Raising a lower bound a few operators at a time: 8 electrons in 7 orbitals of formaldehyde oxide with its H4–C–O2–O3 dihedral at 45°

Formaldehyde oxide (CH₂O₂, SMILES C=[O+][O-], with its heavy atoms numbered from the left), turned about its C–O2 bond so that the dihedral H4–C–O2–O3 is 45° (from 0°). Bond lengths in Å: C–O2 1.25; C–H4, C–H5 1.08. We keep 8 electrons in 7 delocalized RHF/6-31G orbitals, named by their main parts, and freeze the other 16. Filled in the mean field: 1 = σ(C–H4) + σ(C–H5), 2 = σ(C–H4) − σ(C–H5) + π(C–O2), 3 = σ(C–H4) − σ(C–H5) − π(C–O2) − p(O3), 4 = π(C–O2) − p(O3). Empty: 5 = π*(C–O2), 6 = σ*(C–H5) + σ*(C–H4), 7 = σ*(C–H5) − σ*(C–H4).

Let a_p and b_p remove an up and a down electron from orbital p, and E_pq = a_p†a_q + b_p†b_q. Then H = Σ h_pq E_pq + ½ Σ (pq|rs) (E_pq E_rs − δ_qr E_ps) is defined by these rounded integrals, with h_pq = h_qp and (pq|rs) = (qp|rs) = (rs|pq). Any others are set to zero. That can drop small repulsion integrals. With that and the rounding, this H is only a model of the active space. Energies are in millihartree.
h11 = −3554, h22 = −3358, h33 = −3204, h44 = −2746, h55 = −3039, h66 = −2456, h77 = −2498, h12 = −4, h13 = −12, h14 = 24, h15 = 31, h16 = −357, h17 = −14, h23 = −36, h24 = −120, h26 = −38, h27 = 267, h34 = 130, h35 = 19, h36 = 37, h37 = 278, h45 = −190, h46 = −9, h47 = −13, h56 = 5, h57 = 17, h67 = 10
(11|11) = 592, (11|22) = 429, (11|33) = 421, (11|44) = 261, (11|55) = 446, (11|66) = 538, (11|77) = 521, (22|22) = 464, (22|33) = 434, (22|44) = 331, (22|55) = 453, (22|66) = 396, (22|77) = 443, (33|33) = 430, (33|44) = 344, (33|55) = 435, (33|66) = 391, (33|77) = 427, (44|44) = 579, (44|55) = 361, (44|66) = 242, (44|77) = 269, (55|55) = 515, (55|66) = 399, (55|77) = 438, (66|66) = 529, (66|77) = 503, (77|77) = 554
(12|12) = 81, (13|13) = 85, (15|15) = 54, (16|16) = 107, (17|17) = 49, (23|23) = 124, (24|24) = 34, (25|25) = 61, (26|26) = 38, (27|27) = 65, (34|34) = 54, (35|35) = 57, (36|36) = 46, (37|37) = 65, (45|45) = 84, (56|56) = 29, (57|57) = 15, (67|67) = 121
(11|12) = 21, (11|13) = −31, (11|16) = 91, (11|23) = 114, (11|24) = 34, (11|25) = 43, (11|27) = −46, (11|34) = −59, (11|35) = −32, (11|37) = −25, (11|45) = 101, (22|13) = 19, (22|16) = 43, (22|24) = 42, (22|25) = −26, (22|27) = −41, (22|34) = −42, (22|35) = 33, (22|37) = −53, (22|45) = 27, (22|67) = −17, (33|16) = 35, (33|24) = 26, (33|25) = −29, (33|27) = −29, (33|34) = −35, (33|35) = 20, (33|37) = −42, (33|45) = 18, (44|13) = 21, (44|16) = 30, (44|23) = −74, (44|24) = −56, (44|27) = −24, (44|34) = 89, (44|35) = −18, (44|37) = −37, (44|45) = −99, (44|47) = 18, (55|16) = 91, (55|23) = −21, (55|24) = 42, (55|25) = −18, (55|27) = −63, (55|34) = −45, (55|37) = −76, (55|45) = 48, (66|12) = 26, (66|13) = −26, (66|16) = 49, (66|23) = 111, (66|24) = 26, (66|25) = 41, (66|27) = −16, (66|34) = −52, (66|35) = −26, (66|45) = 86, (77|12) = 15, (77|13) = −15, (77|16) = 43, (77|23) = 98, (77|24) = 36, (77|25) = 29, (77|27) = −56, (77|34) = −57, (77|35) = −20, (77|37) = −37, (77|45) = 85
(12|13) = 63, (12|15) = 17, (12|23) = 29, (12|26) = −25, (12|35) = −15, (12|36) = −35, (12|67) = −81, (13|14) = −15, (13|17) = 15, (13|23) = −20, (13|26) = −33, (13|36) = −33, (13|56) = −17, (13|67) = −85, (14|15) = 24, (14|56) = 18, (15|46) = 17, (15|56) = 34, (16|27) = −58, (16|35) = −20, (16|37) = −58, (16|45) = 35, (17|26) = −35, (17|36) = −39, (17|67) = −38, (23|25) = 62, (23|34) = −16, (23|35) = −51, (23|37) = 21, (23|45) = 63, (23|57) = 16, (24|34) = −37, (24|35) = 21, (24|45) = 32, (25|27) = −15, (25|35) = −43, (25|45) = 28, (26|36) = 35, (26|67) = 49, (27|35) = 18, (27|37) = 54, (27|45) = −27, (34|45) = −51, (35|45) = −22, (36|67) = 58

E₀ is the lowest energy of this finite-basis H for 8 electrons with total spin 0. ⟨H⟩ is linear in the moments γ_pq = ⟨E_pq⟩ and Γ(pq|rs) = ⟨E_pq E_rs⟩ − δ_qr γ_ps, the spin-free one- and two-electron reduced density matrices (RDMs). As H is real, we can take the state to be real, with γ_pq = γ_qp and Γ(pq|rs) = Γ(rs|pq) = Γ(qp|sr). Minimizing ⟨H⟩ over all values of the moments that meet a chosen set of necessary conditions is a semidefinite program, and gives a lower bound (the variational 2-RDM method, or bootstrap).

Our operators are the excitations E_pq, the triplet excitations M_pq = √6 b_p†a_q, the singlet pairs S_pq = b_q a_p + b_p a_q, the triplet pairs T_pq = √6 a_q a_p, the hole pairs S† and T†, and c_p = √2 a_p and c†. The square roots only clear fractions. Averaging a state over all directions of its spin leaves γ and Γ unchanged, so we always do so, for trial states too. Then γ and Γ determine the averages of our operators' products. Normal ordering gives
⟨E_pq†E_rs⟩ = δ_pr γ_qs + Γ(qp|rs)
⟨M_pq†M_rs⟩ = 3δ_pr γ_qs − Γ(qp|rs) − 2Γ(qs|rp)
⟨S_pq†S_rs⟩ = Γ(pr|qs) + Γ(ps|qr)
⟨T_pq†T_rs⟩ = Γ(pr|qs) − Γ(ps|qr)
For holes, add 2δ_pq w_rs + 2δ_rs w_pq − δ_ps w_rq − δ_rq w_ps to each Γ(pq|rs), where w = δ − γ.

The N-representability conditions that we impose are:
- Sum rules, two for the number of electrons and one for the total spin: Σ γ_pp = 8, Σ_r Γ(pq|rr) = 7γ_pq and Σ_r Γ(pr|rq) = −2γ_pq.
- Box bounds: 0 ≤ γ_pp ≤ 2, 0 ≤ Γ(pp|qq) ≤ 4, and any other γ is within ±1 and Γ within ±2.
- ⟨A†A⟩ ≥ 0 for each single operator A above.
- The square O†O has ⟨O†O⟩ ≥ 0 for every real combination O of the operators in a chosen basis, so that their moment matrix ⟨A†B⟩ is positive semidefinite. It has a block for each type of operator, and the constant 1 counts as type E. Complete blocks give the P (S, T), Q (S†, T†) and G (E, M) conditions.

This H is small enough to diagonalize, so we do that first. To make a trial state, we take the main kets of the exact lowest state, and optimize and round their amplitudes. This trial state, which we don't normalize, gives an upper bound. In its kets, pq creates the singlet pair a_p†b_q† + a_q†b_p†, and pp creates a_p†b_p†.
ψ = 200|11 22 33 44⟩ − 33|11 22 33 55⟩ + 24|11 22 33 45⟩ − 11|22 33 44 66⟩ − 10|11 22 34 55⟩ − 10|11 22 44 55⟩ + 10|11 24 33 55⟩ − 9|11 23 44 55⟩ − 9|11 33 44 55⟩ − 8|11 22 36 44⟩ − 8|15 22 33 44⟩ − 7|11 22 44 77⟩ + 7|11 26 33 44⟩ + 6|11 23 44 77⟩ − 6|11 33 44 77⟩ − 6|22 33 44 55⟩ − 5|11 22 44 66⟩ + 5|11 23 44 66⟩ − 5|13 22 44 67⟩ + 5|14 22 33 56⟩ + 4|11 22 33 46⟩ + 4|11 27 33 45⟩ − 4|11 33 44 66⟩ − 4|12 33 44 67⟩ + 4|14 22 33 55⟩ − 4|22 33 44 77⟩ − 2|11 22 33 47⟩ + 2|11 22 33 57⟩ + 2|11 22 37 44⟩ − 2|11 27 35 44⟩ + 2|11 33 44 57⟩ + 2|12 33 44 55⟩ − 2|16 22 33 44⟩ + 2|16 22 33 55⟩ + 2|17 22 33 44⟩ + 2|22 33 55 66⟩ − |11 22 37 55⟩ − |11 23 44 56⟩ + |11 23 45 77⟩ − |11 23 55 66⟩ − |11 23 55 77⟩ + |11 25 33 47⟩ − |11 27 33 55⟩ + |11 33 55 77⟩ + |11 44 55 77⟩ − |12 33 45 67⟩ + |12 33 55 67⟩ − |13 22 44 55⟩ − |13 22 44 56⟩ − |13 22 45 67⟩ + |13 22 55 67⟩ − |15 26 33 44⟩ − |16 22 33 45⟩ + |16 22 35 44⟩ + |16 22 37 44⟩ + |16 27 33 44⟩ − |22 33 45 66⟩ − |23 44 66 77⟩
Its energy is U ≈ −15613.693. The orbitals hold 1.98, 1.98, 1.97, 1.91, 0.12, 0.02 and 0.02 electrons. By the gap we mean U minus the lower bound, and by a gain or loss a rise or fall of the lower bound. We also solve with complete blocks beforehand, and use that bound and E₀ to judge our progress and decide when to stop.

We start from 21 operators, and add 61 by a quick search that, after each solve, takes the candidate with the highest estimated gain per operator. That gives this basis:
Block E: all but E14, E15, E17, E24, E33, E34, E36, E41, E42, E43, E46, E47, E51, E52, E57, E62, E63, E64, E67, E71, E73, E74 and E75
Block M: M11, M16, M21, M23, M25, M27, M32, M33, M35, M37, M42, M43, M44, M45, M47, M54, M55, M61, M66, M77
Block S: S11, S16, S25, S27, S37, S55, S66, S77
Block S†: S11†, S16†, S22†, S23†, S24†, S25†, S33†, S34†, S44†, S45†, S47†, S55†, S66†, S77†
Block T: T16, T26, T46
Block T†: T16†, T27†, T37†
Block c: c1, c3, c6
Block c†: c1†, c4†, c5†, c6†
The bound is then −15836.6.

At each step we look for single operators or small groups that would rule out the current minimizer, and shortlist them, mainly by cheap estimates that use ψ. We try each candidate by solving again, and keep the one that raises the bound most per operator. Those that we show or work through are picked afterwards: the winner, and a sample that favours large gains and violations. Choices are made before rounding, and ties or very near ties are broken arbitrarily. Gains, losses and computed bounds follow from the rounded gaps, so a very small gain or loss shows as zero. Moments, matrix entries, weights and other diagnostics are each rounded from unrounded values, so they can disagree in the last digits, or show as zero when small. Numbers are computed in floating point unless they are called proved. Proved bounds are rounded outwards, and the windows between them come from the printed numbers. By the minimizer we mean the optimal moments, taken near their analytic centre if they aren't unique.

In tables, O combines the new operators, and perhaps some already in the basis, so that its square has a negative average at the minimizer.

Steps 1 to 5, showing only what we keep:
step | gap | add | O | ⟨O†O⟩ | in ψ | gain
1 | 222.9 | S35† | S35† − 0.9 S44† | −1.7 | 0.10 | 42.9
2 | 180.0 | M73 | M37 − 0.7 M16 − 0.3 M73 + 0.2 M61 | −0.47 | 0.50 | 16.5
3 | 163.5 | E62 | E32 + 0.4 E66 − 0.3 E62 | −0.083 | 0.15 | 11.4
4 | 152.1 | M72 | M16 + 0.4 M25 − 0.2 M54 + 0.2 M72 | −0.17 | 0.35 | 14.8
5 | 137.3 | E52 | E16 + 0.8 E12 + 0.5 E56 − 0.3 E52 | −0.14 | 0.14 | 7.9

The dual solution is a certificate: it writes ⟨H⟩ as the bound plus nonnegative terms, such as weighted squares. A term's slack is its value in ψ, so the slacks add up to the gap and show where the bound, or ψ, falls short. In a tight certificate, an operator's square can therefore have a large weight only if the operator nearly annihilates ψ. A certificate's split into squares isn't unique, so squares that we quote in different places can come from different splits. If a square averages to −v at the minimizer, forcing it up to zero should raise the bound by about kv²/2, where k is its stiffness. A new operator often gains more than that, since it allows other squares too. One extra solve gives the stiffness of every square: 1/k = gᵀ(∇²Φ)⁻¹g, where g is the gradient of that average with respect to the independent moments, and Φ = −μ Σ log det is the interior-point solver's barrier, summed over the blocks and scalar inequalities, at the central path's point with μ = gap/200.

Step 6. The gap is 129.4. We try 30 candidates, and show 7.
Slack in each block or other part of the certificate, leaving out any that rounds to zero: box bounds 6, single operators 3, E 59, M 26, S 7, S† 24, T 1, T† 1, c† 2.
Terms with most slack, taking at most one from each block: the square of E37 − 0.88 E16 + 0.87 E27 + 0.51 + … with weight 60 has 20; the square of M16 − 0.26 M66 − 0.24 M55 + 0.23 M23 + … with weight 101 has 13.
(a) The minimizer has Γ(14|65) = −2 (0.00 in ψ; coefficient 36 in ⟨H⟩, counting every term with this moment), γ44 = 1.80, γ66 = 0.10, Γ(14|41) = −1.71 and Γ(56|65) = 0.03. For O = E14 + E56,
⟨O†O⟩ = [γ44 + Γ(14|41)] + [γ66 + Γ(56|65)] + 2Γ(14|65) = 0.09 + 0.13 − 4.00 = −3.78, against 0.05 in ψ.
Adding E14 would give the enlarged matrix the lowest eigenvalue −2.1, whose eigenvector's square has stiffness 3.9, which suggests a gain of 8.6. It gains 5.8.
(b) The minimizer has Γ(15|64) = 2.00 (0.00 in ψ; coefficient 34 in ⟨H⟩), Γ(11|66) = 0.06, Γ(16|61) = −0.03, Γ(44|55) = 0.28 and Γ(45|54) = −0.05. For O = T16 + T45,
⟨O†O⟩ = [Γ(11|66) − Γ(16|61)] + [Γ(44|55) − Γ(45|54)] + 2[Γ(14|65) − Γ(15|64)] = 0.09 + 0.33 − 8.00 = −7.58, against 0.14 in ψ.
Adding T45 would give eigenvalue −3.8 and stiffness 1.1, so we expect 7.9. It gains 3.8.
Gains from other candidates: E43 → 7.0; M52 → 1.3; S33 → 3.8; S35 → 4.0; T45† → 4.0.
We keep E43.

Step 7. The gap is 122.4. We try 31 candidates, and show 4.
The off-diagonal moments that lower the minimizer's energy most, relative to ψ, are Γ(14|65) = −1.99 (0.00 in ψ; coefficient 36 in ⟨H⟩), Γ(16|37) = 0.35 (0.07 in ψ; coefficient −116 in ⟨H⟩) and Γ(11|24) = −0.33 (−0.05 in ψ; coefficient 68 in ⟨H⟩).
Gains from some candidates: E14 → 4.6; E41 → 4.5; M74 → 2.4; T45 → 3.8.
A larger group can help where its members can't. So when progress is slow, we may also add many of a block's operators at once, and repeatedly drop those that the certificate needs least. Of the groups along the way that are small enough for one step (never over 14) and keep over 15% of the gain that the pruning starts with, we take the one that gains most per operator. Blocks that are hardly violated or lack fewer than four operators are left out. A dash means that the operators added gain too little to be worth pruning, or that pruning left no such group.
block | lowest eigenvalue if complete | missing operators | gain from all | group left by pruning | its gain | per operator
E | −2.3 | 20 | 91.6 | E36, E67 | 29.2 | 14.6
M | −2.7 | 27 | 75.7 | M15, M17, M22, M26, M36, M46, M51, M56, M57, M62, M63, M67, M71, M76 | 53.2 | 3.8
S | −0.86 | 20 | 45.8 | S12, S13, S67 | 12.5 | 4.2
S† | −0.71 | 13 | 44.1 | S12†, S13†, S67† | 12.5 | 4.2
T | −4.0 | 18 | 26.6 | T27, T35, T37 | 10.4 | 3.5
T† | −4.1 | 18 | 24.8 | T24†, T25†, T26†, T34†, T35†, T45†, T46† | 8.3 | 1.2
c | −0.21 | 4 | 4.3 | – | – | –
We keep E36 and E67.

Step 8. The gap is 93.2. We try 30 candidates, and show 12.
Terms with most slack: the square of E37 + 0.72 E27 − 0.71 E16 − 0.44 + … with weight 125 has 12; the square of M16 − 0.22 M55 − 0.19 M27 + 0.16 M23 + … with weight 107 has 12; the square of S11† + 0.72 S16† + 0.7 S33† + 0.61 S22† + … with weight 40 has 8.
(a) The minimizer has Γ(15|64) = 2 (0.00 in ψ; coefficient 34 in ⟨H⟩), Γ(14|65) = −2.00 (0.00 in ψ; coefficient 36 in ⟨H⟩), Γ(11|66) = 0.04, Γ(16|61) = −0.02, Γ(44|55) = 0.18 and Γ(45|54) = −0.01. For O = T16 + T45,
⟨O†O⟩ = [Γ(11|66) − Γ(16|61)] + [Γ(44|55) − Γ(45|54)] + 2[Γ(14|65) − Γ(15|64)] = 0.06 + 0.19 − 8.00 = −7.75, against 0.14 in ψ.
Adding T45 would give eigenvalue −3.9 and stiffness 1.4, so we expect 11. It gains 3.9.
(b) The minimizer has Γ(16|37) = 0.32 (0.07 in ψ; coefficient −116 in ⟨H⟩). For A = E16, B = E43, C = E73 and D = E54,
⟨A†A⟩ = γ66 + Γ(16|61) = 0.056
⟨A†B⟩ = Γ(16|34) = −0.026, ⟨B†B⟩ = γ33 + Γ(34|43) = 0.15
⟨A†C⟩ = Γ(16|37) = 0.316, ⟨B†C⟩ = Γ(34|73) = 0.19, ⟨C†C⟩ = γ33 + Γ(37|73) = 1.94
⟨A†D⟩ = Γ(16|45) = −0.17, ⟨B†D⟩ = Γ(34|54) = 0.00, ⟨C†D⟩ = Γ(37|54) = −0.01, ⟨D†D⟩ = γ44 + Γ(45|54) = 1.82
So O = A + 0.3B − 0.2C + 0.1D has ⟨O†O⟩ = −0.033, against 0.077 in ψ.
Adding E73 would give eigenvalue −0.088 and stiffness 490, so we expect 1.9. It gains 9.1.
(c) The minimizer has γ47 = −0.35 (−0.02 in ψ; coefficient −26 in ⟨H⟩), γ44 = 1.83, γ77 = 0.06, Γ(24|42) = −1.78, Γ(24|72) = 0.04 and Γ(27|72) = −0.02. For O = E24 + E27,
⟨O†O⟩ = [γ44 + Γ(24|42)] + [γ77 + Γ(27|72)] + 2[γ47 + Γ(24|72)] = 0.05 + 0.04 − 0.62 = −0.53, against 0.035 in ψ.
Adding E24 would give eigenvalue −0.39 and stiffness 3.2, so we expect 0.2. It gains 3.7.
Gains from other candidates: E41 → 5.1; M24 → 2.5; M46 → 0.0; S33 → 0.9; S27† → 2.2; T25† → 2.0; T34† → 0.4; T45† → 4.0; c7† → 1.8.
We keep E73.

Step 9. The gap is 84.1. We try 32 candidates, and show 8.
Slack by part: box bounds 4, single operators 2, E 33, M 21, S 6, S† 15, T 1, c† 2.
(a) The minimizer has γ47 = −0.36 (−0.02 in ψ; coefficient −26 in ⟨H⟩), γ44 = 1.83, γ77 = 0.05, Γ(34|43) = −1.77, Γ(34|73) = 0.09 and Γ(37|73) = 0.00. For O = E34 + E37,
⟨O†O⟩ = [γ44 + Γ(34|43)] + [γ77 + Γ(37|73)] + 2[γ47 + Γ(34|73)] = 0.06 + 0.05 − 0.54 = −0.43, against 0.038 in ψ.
Adding E34 would give eigenvalue −0.34 and stiffness 6.4, so we expect 0.4. It gains 5.2.
(b) The minimizer has Γ(14|65) = −2 (0.00 in ψ; coefficient 36 in ⟨H⟩), γ11 = 1.93, γ55 = 0.23, Γ(14|41) = −1.75 and Γ(56|65) = −0.01. For O = E41 + E65,
⟨O†O⟩ = [γ11 + Γ(14|41)] + [γ55 + Γ(56|65)] + 2Γ(14|65) = 0.18 + 0.22 − 4.00 = −3.60, against 0.22 in ψ.
Adding E41 would give eigenvalue −1.8 and stiffness 4.3, so we expect 7.0. It gains 4.9.
Gains from other candidates: E14 → 4.7; E15 and E46 → 9.4; E47 → 3.2; S45 and S57 → 0.2; T45 → 3.9; T45† → 4.0.
We keep E34. Since E34 puts an electron into the nearly full orbital 3, it nearly annihilates ψ, and its square averages to only 0.030 there. The new certificate has E34 in the square of E34 + 0.97 E31 + 0.69 E22 − 2.75 + …, with weight 25, and its cross terms with E34 supply all of the coefficient 48 of γ14 in ⟨H⟩.

Step 10. The gap is 78.9. We try 30 candidates, and show 7.
(a) The minimizer has Γ(36|36) = −0.23 (−0.05 in ψ; coefficient 46 in ⟨H⟩) and Γ(26|36) = −0.14 (−0.05 in ψ; coefficient 70 in ⟨H⟩). For A = E36, B = E26, C = E63 and D = E62,
⟨A†A⟩ = γ66 + Γ(36|63) = 0.026
⟨A†B⟩ = Γ(26|63) = −0.006, ⟨B†B⟩ = γ66 + Γ(26|62) = 0.022
⟨A†C⟩ = Γ(36|36) = −0.227, ⟨B†C⟩ = Γ(26|36) = −0.14, ⟨C†C⟩ = γ33 + Γ(36|63) = 1.88
⟨A†D⟩ = Γ(26|36) = −0.14, ⟨B†D⟩ = Γ(26|26) = −0.10, ⟨C†D⟩ = γ23 + Γ(26|63) = −0.01, ⟨D†D⟩ = γ22 + Γ(26|62) = 1.89
So O = A + 0.7B + 0.2C + 0.1D has ⟨O†O⟩ = −0.050, against 0.062 in ψ.
Adding E63 would give eigenvalue −0.072 and stiffness 780, so we expect 2.0. It gains 7.9.
(b) The minimizer has Γ(15|64) = 2 (0.00 in ψ; coefficient 34 in ⟨H⟩), Γ(14|65) = −2 (0.00 in ψ; coefficient 36 in ⟨H⟩), Γ(11|66) = 0.04, Γ(16|61) = −0.02, Γ(44|55) = 0.16 and Γ(45|54) = −0.01. For O = T16 + T45,
⟨O†O⟩ = [Γ(11|66) − Γ(16|61)] + [Γ(44|55) − Γ(45|54)] + 2[Γ(14|65) − Γ(15|64)] = 0.06 + 0.17 − 8.00 = −7.77, against 0.14 in ψ.
Adding T45 would give eigenvalue −3.9 and stiffness 1.6, so we expect 12. It gains 3.9.
Gains from other candidates: E14 → 4.5; E41 → 5.0; E51 and E64 → 1.5; T35† → 0.5; T45† → 4.0.
We keep E63.

Step 11. The gap is 71.0. We try 31 candidates, and show 9.
(a) The minimizer has Γ(15|64) = 2 (0.00 in ψ; coefficient 34 in ⟨H⟩) and Γ(14|65) = −2 (0.00 in ψ; coefficient 36 in ⟨H⟩). For A = T16† and B = T45†,
⟨A†A⟩ = 6 − 3γ11 − 3γ66 + Γ(11|66) − Γ(16|61) = 0.02
⟨A†B⟩ = Γ(14|65) − Γ(15|64) = −4, ⟨B†B⟩ = 6 − 3γ44 − 3γ55 + Γ(44|55) − Γ(45|54) = 0
So O = A + B has ⟨O†O⟩ = −8.0, against 0.04 in ψ.
Adding T45† would give eigenvalue −4.0 and stiffness 1.7, so we expect 14. It gains 4.0.
(b) The minimizer has Γ(14|65) = −2 (0.00 in ψ; coefficient 36 in ⟨H⟩), γ11 = 1.94, γ55 = 0.19, Γ(14|41) = −1.79 and Γ(56|65) = −0.01. For O = E41 + E65,
⟨O†O⟩ = [γ11 + Γ(14|41)] + [γ55 + Γ(56|65)] + 2Γ(14|65) = 0.15 + 0.18 − 4.00 = −3.67, against 0.22 in ψ.
Adding E41 would give eigenvalue −1.9 and stiffness 4.7, so we expect 8.5. It gains 4.7.
Gains from other candidates: E14 → 4.3; E15 and E46 → 9.2; M24 → 0.7; M53 → 1.1; M57 → 1.5; T45 → 3.9; T24† → 0.3.
We keep E41, which moves an electron from σ(C–H4) + σ(C–H5) to π(C–O2) − p(O3).

Step 12. The gap is 66.3. We try 30 candidates, and show 7.
Off the diagonal, the energy is lowered most by Γ(16|37) = 0.18 (0.07 in ψ; coefficient −116 in ⟨H⟩), Γ(16|27) = 0.15 (0.06 in ψ; coefficient −116 in ⟨H⟩), Γ(17|26) = 0.19 (0.03 in ψ; coefficient −70 in ⟨H⟩) and Γ(17|36) = 0.16 (0.04 in ψ; coefficient −78 in ⟨H⟩).
Gains from some candidates: E46 → 2.7; M24 → 0.8; M41, M57 and M75 → 3.1; S27† → 1.9; T24† → 0.3; T25† → 1.7; T45† → 0.0.
We again try pruning whole blocks.
block | lowest eigenvalue if complete | missing operators | gain from all | group left by pruning | its gain | per operator
E | −0.77 | 14 | 35.5 | E15, E17 | 10.3 | 5.2
M | −1.2 | 27 | 38.5 | M13, M15, M17, M22, M26, M31, M36, M51, M57, M62, M63, M71 | 23.3 | 1.9
S | −0.49 | 20 | 18.3 | S12, S13, S67 | 6.7 | 2.2
S† | −0.50 | 13 | 23.1 | S12†, S13†, S67† | 8.6 | 2.9
T | −0.66 | 18 | 4.2 | – | – | –
T† | −0.85 | 18 | 9.5 | T25†, T35† | 2.5 | 1.3
c | −0.012 | 4 | 0.1 | – | – | –
We keep E15 and E17.
Along the way we also measured E17 alone, which would have gained 6.3. That is more per operator than our choice, but we take only groups from pruning.

Step 13. The gap is 56.0. We try 29 candidates, and show 8.
Slack by part: single operators 2, E 31, M 11, S 3, S† 9.
add | lowest eigenvector of the enlarged matrix | eigenvalue −v | eigenvector's square in ψ | k | kv²/2 | gain
E46 | 0.7 E46 − 0.4 E77 − 0.3 E13 − 0.2 E12 + … | −0.49 | 0.023 | 0.47 | 0.1 | 3.5
E71 | 0.7 E17 − 0.4 E36 − 0.3 E26 + 0.2 E71 + … | −0.045 | 0.070 | 140 | 0.1 | 5.7
M24 | 0.7 M24 + 0.6 M27 + 0.3 M37 + 0.2 M16 + … | −0.76 | 0.036 | 1.2 | 0.3 | 1.3
M74 | 0.6 M77 − 0.6 M44 + 0.3 M47 + 0.2 M74 + … | −0.20 | 0.20 | 19 | 0.4 | 1.6
S15† | 0.7 S15† + 0.7 S44† − 0.1 S34† − 0.09 S24† + … | −0.49 | 0.016 | 2.4 | 0.3 | 1.9
T24† | 0.7 T24† − 0.6 T27† − 0.3 T16† + … | −0.72 | 0.025 | 1.0 | 0.3 | 0.4
T25† | 0.8 T25† + 0.5 T37† − 0.3 T16† − 0.1 T27† | −0.047 | 0.024 | 540 | 0.6 | 1.1
c2, c4, c7 | 0.7 c7 − 0.7 c6 + 0.2 c4 − 0.05 c3 + … | −0.021 | 0.059 | 520 | 0.1 | 0.3
We keep E71.

Step 14. The gap is 50.3. We try 28 candidates, and show 6.
add | eigenvector | −v | in ψ | k | kv²/2 | gain
E14 | 0.7 E14 + 0.4 E45 − 0.3 E16 + 0.3 E36 + … | −0.39 | 0.017 | 11 | 0.8 | 3.4
E51 | 0.7 E15 + 0.4 E41 + 0.3 E56 + 0.2 E51 + … | −0.054 | 0.038 | 770 | 1.1 | 3.7
M24 | 0.7 M24 + 0.6 M27 + 0.3 M16 + 0.2 M37 + … | −0.76 | 0.032 | 1.3 | 0.4 | 1.3
M74 | 0.6 M77 − 0.6 M44 + 0.3 M47 + 0.2 M74 + … | −0.22 | 0.22 | 11 | 0.3 | 1.5
S22 | 0.6 S77 + 0.6 S66 + 0.4 S55 + 0.08 S22 + … | −0.026 | 0.063 | 550 | 0.2 | 0.3
S15† | 0.7 S15† + 0.7 S44† − 0.09 S24† − 0.09 S34† + … | −0.52 | 0.015 | 2.6 | 0.4 | 1.9
We keep E51, which moves an electron from σ(C–H4) + σ(C–H5) to π*(C–O2).

Step 15. The gap is 46.6. We try 29 candidates, and show 11.
Terms with most slack: the square of E16 − 0.63 E27 − 0.51 E37 − 0.53 + … with weight 159 has 5; the square of M16 − 0.27 M37 − 0.23 M27 + 0.22 M25 + … with weight 68 has 3.0.
(a) The minimizer has Γ(14|54) = −0.24 (−0.01 in ψ; coefficient 0 in ⟨H⟩) and γ46 = 0.21 (0.04 in ψ; coefficient −18 in ⟨H⟩). For A = E14, B = E16 and C = E45,
⟨A†A⟩ = γ44 + Γ(14|41) = 0.04
⟨A†B⟩ = γ46 + Γ(14|61) = 0.17, ⟨B†B⟩ = γ66 + Γ(16|61) = 0.03
⟨A†C⟩ = Γ(14|54) = −0.24, ⟨B†C⟩ = Γ(16|54) = 0.02, ⟨C†C⟩ = γ55 + Γ(45|54) = 0.18
So O = A − 0.7B + 0.6C has ⟨O†O⟩ = −0.42, against 0.050 in ψ.
Adding E14 would give eigenvalue −0.37 and stiffness 15, so we expect 1.0. It gains 4.1.
(b) The minimizer has Γ(14|54) = −0.24 (−0.01 in ψ; coefficient 0 in ⟨H⟩), γ44 = 1.86, γ55 = 0.20, Γ(11|44) = 3.67, Γ(14|41) = −1.82, Γ(44|55) = 0.16 and Γ(45|54) = −0.02. For O = M14 − 0.8 M45,
⟨O†O⟩ = [3γ44 − 2Γ(11|44) − Γ(14|41)] + 0.64[3γ55 − 2Γ(44|55) − Γ(45|54)] + 4.8Γ(14|54) = 0.06 + 0.19 − 1.15 = −0.90, against 0.11 in ψ.
Adding M14 would give eigenvalue −0.68 and stiffness 0.35, so we expect 0.1. It gains 0.9.
(c) The minimizer has Γ(46|77) = 0.26 (0.00 in ψ; coefficient 0 in ⟨H⟩), γ66 = 0.05, γ77 = 0.03, Γ(46|64) = −0.05 and Γ(77|77) = 0.02. For O = E46 − 0.9 E77,
⟨O†O⟩ = [γ66 + Γ(46|64)] + 0.81[γ77 + Γ(77|77)] − 1.8Γ(46|77) = 0.00 + 0.04 − 0.47 = −0.43, against 0.023 in ψ.
Adding E46 would give eigenvalue −0.45 and stiffness 0.35, so we expect less than 0.1. It gains 3.9.
Gains from other candidates: E47 → 2.7; M24 → 1.3; S22 → 0.3; S46, S47 and S67 → 0.8; S15† → 2.1; T67 → 0.0; T24† → 0.3; T35† → 0.2.
We keep E14, which moves an electron from π(C–O2) − p(O3) to σ(C–H4) + σ(C–H5). Since E14 puts an electron into the nearly full σ(C–H4) + σ(C–H5), it nearly annihilates ψ, and its square averages to only 0.024 there. The new certificate has E14 in the square of E13 + 0.67 E21 − 0.63 E67 − 0.33 E14 − 0.27 E15 + …, with weight 88, and its cross terms with E14 supply 16 of the coefficient 48 of Γ(14|51) in ⟨H⟩.

Step 16. The gap is 42.5. We try 29 candidates, and show 11.
(a) The minimizer has γ47 = −0.19 (−0.02 in ψ; coefficient −26 in ⟨H⟩), Γ(22|47) = 0.05 (−0.03 in ψ; coefficient 0 in ⟨H⟩), γ44 = 1.87, γ77 = 0.03, Γ(22|44) = 3.68, Γ(22|77) = 0.01, Γ(24|42) = −1.82, Γ(24|72) = −0.02 and Γ(27|72) = 0.00. For O = M24 + M27,
⟨O†O⟩ = [3γ44 − 2Γ(22|44) − Γ(24|42)] + [3γ77 − 2Γ(22|77) − Γ(27|72)] + 2[3γ47 − 2Γ(22|47) − Γ(24|72)] = 0.07 + 0.07 − 1.30 = −1.16, against 0.07 in ψ.
Adding M24 would give eigenvalue −0.68 and stiffness 1.6, so we expect 0.4. It gains 1.1.
(b) The minimizer has γ47 = −0.19 (−0.02 in ψ; coefficient −26 in ⟨H⟩). For A = T24† and B = T27†,
⟨A†A⟩ = 6 − 3γ22 − 3γ44 + Γ(22|44) − Γ(24|42) = 0.03
⟨A†B⟩ = −3γ47 + Γ(22|47) − Γ(24|72) = 0.62, ⟨B†B⟩ = 6 − 3γ22 − 3γ77 + Γ(22|77) − Γ(27|72) = 0.05
So O = A − B has ⟨O†O⟩ = −1.2, against 0.05 in ψ.
Adding T24† would give eigenvalue −0.59 and stiffness 1.3, so we expect 0.2. It gains 0.3.
(c) The minimizer has Γ(46|77) = 0.20 (0.00 in ψ; coefficient 0 in ⟨H⟩), γ66 = 0.05, Γ(46|64) = −0.05 and Γ(77|77) = 0.02. For O = E46 − 0.9 E77,
⟨O†O⟩ = [γ66 + Γ(46|64)] + 0.81[γ77 + Γ(77|77)] − 1.8Γ(46|77) = 0.00 + 0.04 − 0.36 = −0.32, against 0.023 in ψ.
Adding E46 would give eigenvalue −0.33 and stiffness 0.27, so we expect less than 0.1. It gains 3.3.
Gains from other candidates: E57 → 2.5; M53 → 0.5; M67 → 0.1; S33 → 0.3; S34 → 0.2; S13† → 0.7; T47 and T67 → 0.0; T25† → 0.7.
We keep E46. The new certificate has E46 in the square of E46 + 0.23 E15 + 0.23 E26 − 0.09 + …, with weight 62, and its cross terms with E46 supply −11 of the coefficient −18 of γ46 in ⟨H⟩.

Step 17. The gap is 39.2. We try 30 candidates, and show 13.
(a) The minimizer has γ55 = 0.18 (0.12 in ψ). For A = T25† and B = T37†,
⟨A†A⟩ = 6 − 3γ22 − 3γ55 + Γ(22|55) − Γ(25|52) = 0
⟨A†B⟩ = Γ(23|57) − Γ(27|53) = −0.043, ⟨B†B⟩ = 6 − 3γ33 − 3γ77 + Γ(33|77) − Γ(37|73) = 0.06
So O = A + 0.5B has ⟨O†O⟩ = −0.028, against 0.033 in ψ.
Adding T25† would give eigenvalue −0.033 and stiffness 760, so we expect 0.4. It gains 0.8.
(b) The minimizer has Γ(57|66) = −0.11 (0.00 in ψ; coefficient 0 in ⟨H⟩), γ66 = 0.05, γ77 = 0.03, Γ(57|75) = −0.03 and Γ(66|66) = 0.01. For O = E57 + 0.8 E66,
⟨O†O⟩ = [γ77 + Γ(57|75)] + 0.64[γ66 + Γ(66|66)] + 1.6Γ(57|66) = 0.000 + 0.038 − 0.176 = −0.138, against 0.039 in ψ.
Adding E57 would give eigenvalue −0.19 and stiffness 2.0, so we expect less than 0.1. It gains 2.0.
(c) The minimizer has Γ(47|55) = −0.37 (0.00 in ψ; coefficient 0 in ⟨H⟩), γ55 = 0.18, Γ(47|74) = −0.03 and Γ(55|55) = 0.12. For O = E47 + 0.7 E55,
⟨O†O⟩ = [γ77 + Γ(47|74)] + 0.49[γ55 + Γ(55|55)] + 1.4Γ(47|55) = 0.00 + 0.15 − 0.52 = −0.37, against 0.11 in ψ.
Adding E47 would give eigenvalue −0.49 and stiffness 1.8, so we expect 0.2. It gains 2.3.
Gains from other candidates: E64 → 1.8; E75 → 0.8; M24 → 1.1; M46 → 0.2; M52 → 0.4; M53 → 0.4; M57 → 0.8; S34 → 0.2; S47 → 0.5; T24† → 0.4.
We keep E47.

Step 18. The gap is 36.9. We try 30 candidates, and show 7.
Slack by part: single operators 1.6, E 26.3, M 4.4, S 0.8, S† 3.6, T† 0.2.
(a) The minimizer has γ55 = 0.16 (0.12 in ψ). For A = T25† and B = T37†,
⟨A†A⟩ = 6 − 3γ22 − 3γ55 + Γ(22|55) − Γ(25|52) = 0
⟨A†B⟩ = Γ(23|57) − Γ(27|53) = −0.046, ⟨B†B⟩ = 6 − 3γ33 − 3γ77 + Γ(33|77) − Γ(37|73) = 0.06
So O = A + 0.6B has ⟨O†O⟩ = −0.034, against 0.037 in ψ.
Adding T25† would give eigenvalue −0.037 and stiffness 740, so we expect 0.5. It gains 0.7.
(b) The minimizer has γ33 = 1.957 (1.974 in ψ) and γ22 = 1.960 (1.976 in ψ). For A = M23, B = M32, C = M31 and D = M44,
⟨A†A⟩ = 3γ33 − 2Γ(22|33) − Γ(23|32) = 0.038
⟨A†B⟩ = −3Γ(23|23) = −0.0281, ⟨B†B⟩ = 3γ22 − 2Γ(22|33) − Γ(23|32) = 0.047
⟨A†C⟩ = −3Γ(13|23) = −0.024, ⟨B†C⟩ = 3γ12 − 2Γ(12|33) − Γ(13|32) = −0.042, ⟨C†C⟩ = 3γ11 − 2Γ(11|33) − Γ(13|31) = 0.110
⟨A†D⟩ = −Γ(23|44) − 2Γ(24|43) = 0.008, ⟨B†D⟩ = −Γ(23|44) − 2Γ(24|43) = 0.008, ⟨C†D⟩ = −Γ(13|44) − 2Γ(14|43) = 0.050, ⟨D†D⟩ = 3γ44 − 3Γ(44|44) = 0.16
So O = A + B + 0.7C − 0.3D has ⟨O†O⟩ = −0.026, against 0.087 in ψ.
Adding M31 would give eigenvalue −0.044 and stiffness 170, so we expect 0.2. It gains 0.6.
Gains from other candidates: E24 → 1.1; E57 → 2.1; M46 → 0.3; S14† → 0.7; T14† and T34† → 0.2.
We keep E57. The new certificate has E57 in the square of E57 + 0.26 E32 + 0.17 E23 + 0.35 + …, with weight 70, and its cross terms with E57 supply 24 of the coefficient 32 of Γ(23|75) in ⟨H⟩.

Step 19. The gap is 34.8. We try 30 candidates, and show 11.
(a) The minimizer has Γ(11|24) = −0.11 (−0.05 in ψ; coefficient 68 in ⟨H⟩) and γ11 = 1.959 (1.979 in ψ). For A = M21, B = M41 and C = M11,
⟨A†A⟩ = 3γ11 − 2Γ(11|22) − Γ(12|21) = 0.10
⟨A†B⟩ = −2Γ(11|24) − Γ(12|41) = 0.192, ⟨B†B⟩ = 3γ11 − 2Γ(11|44) − Γ(14|41) = 0.26
⟨A†C⟩ = −3Γ(11|12) = 0.001, ⟨B†C⟩ = −3Γ(11|14) = −0.07, ⟨C†C⟩ = 3γ11 − 3Γ(11|11) = 0.03
So O = A − 0.8B − 0.6C has ⟨O†O⟩ = −0.10, against 0.11 in ψ.
Adding M41 would give eigenvalue −0.078 and stiffness 0.66, so we expect less than 0.1. It gains 0.3.
(b) The minimizer has Γ(16|42) = 0.16 (0.00 in ψ; coefficient 0 in ⟨H⟩), γ44 = 1.88, γ66 = 0.04, Γ(16|61) = −0.01 and Γ(24|42) = −1.85. For O = E16 − E24,
⟨O†O⟩ = [γ66 + Γ(16|61)] + [γ44 + Γ(24|42)] − 2Γ(16|42) = 0.03 + 0.03 − 0.32 = −0.26, against 0.038 in ψ.
Adding E24 would give eigenvalue −0.17 and stiffness 2.0, so we expect less than 0.1. It gains 1.1.
(c) The minimizer has γ11 = 1.96, Γ(11|22) = 3.85, Γ(12|21) = −1.93, Γ(12|46) = 0.00, Γ(44|66) = 0.05 and Γ(46|64) = −0.03. For O = M46 + 0.9 M21,
⟨O†O⟩ = [3γ66 − 2Γ(44|66) − Γ(46|64)] + 0.81[3γ11 − 2Γ(11|22) − Γ(12|21)] − 1.8[Γ(12|46) + 2Γ(16|42)] = 0.05 + 0.09 − 0.58 = −0.44, against 0.055 in ψ.
Adding M46 would give eigenvalue −0.25 and stiffness 0.59, so we expect less than 0.1. It gains 0.3.
Gains from other candidates: E74 → 0.4; M15 → 0.4; M34 → 0.4; M52 → 0.2; S15† → 1.1; S57† → 0.9; T12 and T37 → 0.0; T25† → 0.2.
We keep E24.

Step 20. The gap is 33.7. We try 30 candidates, and show 9.
(a) The minimizer has Γ(15|15) = −0.16 (−0.05 in ψ; coefficient 54 in ⟨H⟩) and Γ(15|51) = −0.132 (−0.112 in ψ; coefficient 54 in ⟨H⟩). For A = E15, B = E51, C = E64 and D = E22,
⟨A†A⟩ = γ55 + Γ(15|51) = 0.0275
⟨A†B⟩ = Γ(15|15) = −0.160, ⟨B†B⟩ = γ11 + Γ(15|51) = 1.83
⟨A†C⟩ = Γ(15|46) = −0.113, ⟨B†C⟩ = Γ(15|64) = 0.00, ⟨C†C⟩ = γ44 + Γ(46|64) = 1.86
⟨A†D⟩ = Γ(15|22) = −0.189, ⟨B†D⟩ = Γ(15|22) = −0.19, ⟨C†D⟩ = Γ(22|46) = 0.15, ⟨D†D⟩ = γ22 + Γ(22|22) = 3.91
So O = A + 0.1B + 0.06C + 0.05D has ⟨O†O⟩ = −0.0032, against 0.014 in ψ.
Adding E64 would give eigenvalue −0.017 and stiffness 2700, so we expect 0.4. It gains 1.2.
(b) The minimizer has Γ(13|55) = 0.06 (0.01 in ψ; coefficient 0 in ⟨H⟩) and γ55 = 0.16 (0.12 in ψ). For A = S15† and B = S35†,
⟨A†A⟩ = 2 − γ11 − γ55 + Γ(11|55) + Γ(15|51) = 0.01
⟨A†B⟩ = −γ13 + Γ(13|55) + Γ(15|53) = 0.049, ⟨B†B⟩ = 2 − γ33 − γ55 + Γ(33|55) + Γ(35|53) = 0.01
So O = A − B has ⟨O†O⟩ = −0.078, against 0.030 in ψ.
Adding S15† would give eigenvalue −0.053 and stiffness 380, so we expect 0.5. It gains 0.9.
(c) The minimizer has Γ(47|57) = 0.064 (0.00 in ψ; coefficient 0 in ⟨H⟩), Γ(44|55) = 0.13, Γ(45|54) = −0.02 and Γ(77|77) = 0.018. For O = S77 − 0.7 S45,
⟨O†O⟩ = 2Γ(77|77) + 0.49[Γ(44|55) + Γ(45|54)] − 2.8Γ(47|57) = 0.036 + 0.054 − 0.179 = −0.089, against 0.058 in ψ.
Adding S45 would give eigenvalue −0.078 and stiffness 15, so we expect less than 0.1. It gains 0.1. The new minimizer satisfies this square mainly by moving Γ(47|57) from 0.064 to 0.009.
Gains from other candidates: E74 → 0.4; M12 → 0.4; M26 → 0.5; S14† → 0.9; S57† → 1.0; T12, T27 and T37 → 2.4.
We keep E64.

Steps 21 and 22, showing only what we keep:
step | gap | add | O | ⟨O†O⟩ | in ψ | gain
21 | 32.5 | S57† | S23† − 0.9 S22† + 0.9 S34† − 0.7 S33† − 0.2 S55† + 0.2 S57† | −0.053 | 0.065 | 1.0
22 | 31.5 | S14† | S14† + 0.8 S34† + 0.6 S35† | −0.066 | 0.0073 | 1.0

Step 23. The gap is 30.5. We try 39 candidates, and show 7.
Terms with most slack: the square of E16 − 0.86 E17 + 0.78 E36 + 0.61 E26 + … with weight 81 has 3.9; the square of S33† + 0.98 S22† + 0.75 S11† − 0.38 S23† + … with weight 39 has 1.6.
Off the diagonal, the energy is lowered most by Γ(16|37) = 0.14 (0.07 in ψ; coefficient −116 in ⟨H⟩), Γ(16|27) = 0.11 (0.06 in ψ; coefficient −116 in ⟨H⟩), Γ(15|15) = −0.16 (−0.05 in ψ; coefficient 54 in ⟨H⟩) and Γ(17|17) = −0.14 (−0.04 in ψ; coefficient 49 in ⟨H⟩).
Gains from some candidates: E74 → 0.5; M56 → 0.5; M63 → 0.5; S45 → 0.1; S15† → 0.6; T12, T27 and T37 → 2.4; T27 and T37 → 1.5.
We again try pruning whole blocks.
block | lowest eigenvalue if complete | missing operators | gain from all | group left by pruning | its gain | per operator
E | −0.058 | 4 | 1.6 | – | – | –
M | −0.17 | 27 | 12.6 | M17, M26, M36, M62, M63, M71 | 5.0 | 0.83
S | −0.14 | 20 | 3.7 | S12, S13, S22, S23, S33, S67 | 2.3 | 0.38
S† | −0.091 | 11 | 4.7 | S12†, S13†, S67† | 2.3 | 0.77
T | −0.039 | 18 | 4.3 | T12, T27, T37 | 2.4 | 0.80
T† | −0.070 | 18 | 6.4 | T25†, T35†, T56† | 1.9 | 0.63
We keep M17, M26, M36, M62, M63 and M71.

At step 19 we also tried adding many operators at once and pruning them, but got no better small group. With 30 operators added, the bound is −15639.16 and the gap is 25.47. We stop here to keep the program small.

To judge what completing one block would gain, we can add up kv²/2 over the negative eigenvectors that it would have at the last minimizer:
block | lowest eigenvalue | Σ kv²/2 | gain
E | −0.049 | 0.39 | 1.52
M | −0.14 | 2.3 | 7.53
S | −0.14 | 0.61 | 2.64
S† | −0.077 | 0.73 | 2.57
T | −0.033 | 1.9 | 3.95
T† | −0.068 | 0.83 | 4.52
Completing every block, which gives all of P, Q and G, would leave a gap of 12.42. Adding the T1 and T2 conditions as well, ⟨O†O + OO†⟩ ≥ 0 for every cubic O, would leave 3.37.

To see which of the first 18 choices still matter, we take each out of the final basis in turn:
operators | gain when added | loss if removed now
S35† | 42.9 | 2.19
M73 | 16.5 | 4.37
E62 | 11.4 | 2.82
M72 | 14.8 | 3.69
E52 | 7.9 | 4.7
E43 | 7.0 | 2.26
E36, E67 | 29.2 | 13.6
E73 | 9.1 | 8.0
E34 | 5.2 | 1.15
E63 | 7.9 | 3.18
E41 | 4.7 | 2.12
E15, E17 | 10.3 | 11.3
E71 | 5.7 | 1.79
E51 | 3.7 | 3.72
E14 | 4.1 | 2.15
E46 | 3.3 | 2.70
E47 | 2.3 | 1.16
E57 | 2.1 | 1.99

A cheaper search takes the candidate with the highest score per operator at each step, without trying the others. Let −v be the lowest eigenvalue that the candidate's block would have at the minimizer, and s the average in ψ of that eigenvector's square. To offset the factors √6, we divide the violations in blocks M, T and T† by 3 before comparing them. From the same start, each score picks up to 14 operators, and stops sooner if it finds no candidate that fits. These are its picks, and the gap after each:
By the violation v: E34 → 193.3; E14 → 188.8; E36 → 172.8; E46 → 169.1; E17 → 161.4; E57 → 157.4; E47 → 150.8; E15 → 136.5; E42 → 128.7; S35† → 111.9; S57† → 108.7; E43 → 105.5; E73 → 85.8; S45 → 85.4.
By the relative violation v/(v + s): T45† → 218.9; T23† → 215.8; T14† → 215.8; T13† → 213.9; T12† → 212.3; M17 → 205.1; M15 → 205.1; S36 → 204.0; T34† → 203.7; S35† → 158.4; T24† → 154.8; M26 → 153.3; M76 → 150.0; M24 → 149.5.
By their product v²/(v + s): E34 → 193.3; E14 → 188.8; E36 → 172.8; E46 → 169.1; E17 → 161.4; E57 → 157.4; E47 → 150.8; E15 → 136.5; E42 → 128.7; S35† → 111.9; E43 → 108.9; E67 → 101.6; S57† → 97.7; E73 → 80.4.
The search above, which also added many operators at once and pruned them, left 56.0 after 14 operators.

The sum-of-squares certificate for the conditions that we chose, rounded to rational numbers and verified in exact arithmetic, proves E₀ ≥ −15639.17. These are some of its main squares:
weight | operator | slack
246 | E16 − 0.39 E27 − 0.39 E37 + 0.2 E45 + … | 2.7
227 | E67 − 0.59 E13 − 0.57 E12 + 0.32 E76 + … | 1.5
140 | S23† − 0.36 S33† − 0.34 S22† + 0.24 S25† + … | 0.3
116 | E66 + 0.74 E11 + 0.43 E45 − 0.91 + … | 1.6
63 | M16 − 0.64 M27 − 0.61 M37 + 0.26 M45 + … | 0.9
45 | S44† − 0.44 S45† − 0.25 S35† + 0.23 S24† + … | 0.1

With the trial state, we have proved −15639.17 ≤ E₀ ≤ −15613.69, a window of 25.48. Our earlier diagonalization gave E₀ ≈ −15616.89, so the lower bound is off by 22.28 and the upper by 3.20.